Partition function of an Ising spin glass on a 2×5 grid with both diagonals

Spins σ = ±1 on sites a to j have H = −ΣJσσ′ over 21 bonds.
J = 1: bf, bh, cd, ej
J = −1: ab, bg, cg, ch, ci, ei, gh, hi
J = 2: af, ag
J = −2: bc, de, dh, di, dj, fg, ij
Bound ln Z at kT = 3.

Bounds are rounded outwards (lower ones down, upper ones up), and the gaps between them come from the printed numbers.

As a trial state, keep only the tree ag, bc, bf, bg, ch, de, dh, dj, ij. Correlations multiply along it, with t₁ = tanh(1/3) = 0.3215 and t₂ = tanh(2/3) = 0.5828, so the other bonds' J⟨σσ⟩ are: ab via g, t₁t₂; af via gb, −2t₁²t₂; bh via c, t₁t₂; cd via h, t₁t₂; cg via b, −t₁t₂; ci via hdj, −t₁t₂³; di via j, −2t₂²; ei via dj, t₂³; ej via d, t₂²; fg via b, 2t₁²; gh via bc, t₁²t₂; hi via dj, t₂³. Gibbs–Bogoliubov adds (2t₁² + 2t₁t₂ − t₂² − t₁²t₂ + 2t₂³ − t₁t₂³)/T to 10 ln 2 + 6 ln cosh(2/3) + 3 ln cosh(1/3), so ln Z ≥ 8.511. Retuning the tree's correlations gives 8.672, with ch moving most, to −0.70.

If a random tree contains each bond with probability ρ, then H is the mean of tree models with couplings J/ρ, and convexity bounds ln Z from above. With the three trees
ag, bc, bf, bg, dh, dj, ei, gh, ij
ab, af, bh, cd, ci, dj, ej, fg, hi
af, bc, cg, ch, de, dh, di, fg, ij
equally likely, ln Z ≤ 10 ln 2 + 8 ln cosh(1) + ln cosh(2) ≤ 11.727. Weighting all spanning trees by Π|J| makes ρ = |J| times the effective resistance: it runs from about 0.28 on bg to about 0.58 on de. The unrounded values give 11.669.

Any n sites can hold Σρ ≤ n − 1, and within that limit the best ρ evens out |J|/ρ. The densest part is the whole graph, with Σ|J| = 30 for nine tree bonds. So ln Z ≤ 10 ln 2 + 9 ln cosh(10/9) ≤ 11.620, whatever the signs.

Splitting Z by the relative signs of some spins merges them into one, which feels the sum of their fields. Each line bounds one branch's ln Z with its own best ρ, after any constant ΣJσσ′/T among the merged spins.
d = i: field −3e − 3h − 4j; −2/3 + 9 ln 2 + 2 ln cosh(4/3) + 6 ln cosh(1) ≤ 9.590
d = −i: field 2c − e − h; 2/3 + 9 ln 2 + 6 ln cosh(1) + 2 ln cosh(1/3) ≤ 9.617
d = i = e: field −3h − 3j; −5/3 + 8 ln 2 + 7 ln cosh(1) ≤ 6.915
d = i = −e: field −3h − 5j; 1/3 + 8 ln 2 + ln cosh(5/3) + 6 ln cosh(1) ≤ 9.490
d = −i = e: field 2c − h + j; 1/3 + 8 ln 2 + 6 ln cosh(1) + ln cosh(1/3) ≤ 8.536
d = −i = −e: field 2c − h − j; 1 + 8 ln 2 + 6 ln cosh(1) + ln cosh(1/3) ≤ 9.203
d = i = e = g: field 2a − b − c − 2f − 4h − 3j; −5/3 + 7 ln 2 + ln cosh(4/3) + 4 ln cosh(7/6) + ln cosh(1) ≤ 6.591
d = i = e = −g: field −2a + b + c + 2f − 2h − 3j; −5/3 + 7 ln 2 + 5 ln cosh(16/15) + ln cosh(1) ≤ 6.047
d = i = −e = g: field 2a − b − c − 2f − 4h − 5j; 1/3 + 7 ln 2 + ln cosh(5/3) + ln cosh(4/3) + 4 ln cosh(7/6) ≤ 9.166
d = i = −e = −g: field −2a + b + c + 2f − 2h − 5j; 1/3 + 7 ln 2 + ln cosh(5/3) + 5 ln cosh(16/15) ≤ 8.622
d = −i = e = g: field 2a − b + c − 2f − 2h + j; 1/3 + 7 ln 2 + 5 ln cosh(16/15) + ln cosh(1/3) ≤ 7.668
d = −i = e = −g: field −2a + b + 3c + 2f + j; 1/3 + 7 ln 2 + 4 ln cosh(7/6) + ln cosh(2/3) + ln cosh(1/3) ≤ 7.712
d = −i = −e = g: field 2a − b + c − 2f − 2h − j; 1 + 7 ln 2 + 5 ln cosh(16/15) + ln cosh(1/3) ≤ 8.334
d = −i = −e = −g: field −2a + b + 3c + 2f − j; 1 + 7 ln 2 + 4 ln cosh(7/6) + ln cosh(2/3) + ln cosh(1/3) ≤ 8.379
The table sums Z over these branches and those of further splits, giving each its own retuned tree for the lower bound. The spins are picked greedily for the upper bound, in an untimed search. Gaps are relative to ln Z − 10 ln 2, which by enumeration is 2.138.
spins merged | ln Z ≥ | ln Z ≤ | gap | time
di | 8.842 | 10.297 | 68% | 0.1 s
die | 8.844 | 10.284 | 67% | 0.2 s
dieg | 8.884 | 10.281 | 65% | 0.3 s
diega | 9.013 | 9.510 | 23% | 0.4 s
diegab | 9.054 | 9.139 | 4.0% | 0.6 s
diegabc | 9.069 | 9.070 | 0.047% | 0.1 s

Of 16 rings of 3 bonds, abf, afg, bcg, cgh, chi, dei, dhi and dij are frustrated; of 24 rings of 4 bonds, 14 are frustrated. Enumeration gives the levels −18 (×2), −16 (×6), −14 (×14), −12 (×30), … and ln Z = 9.069. Bethe's choice ρ = 1 gives 9.453, which the bounds already show to be too high. At other temperatures, without branching, ln Z is bounded as follows.
T | tree ≥ | exact | reweighted ≤
12 | 7.03 | 7.09 | 7.28
6 | 7.34 | 7.53 | 8.26
3/2 | 13.46 | 13.69 | 20.80
3/4 | 24.87 | 24.91 | 40.70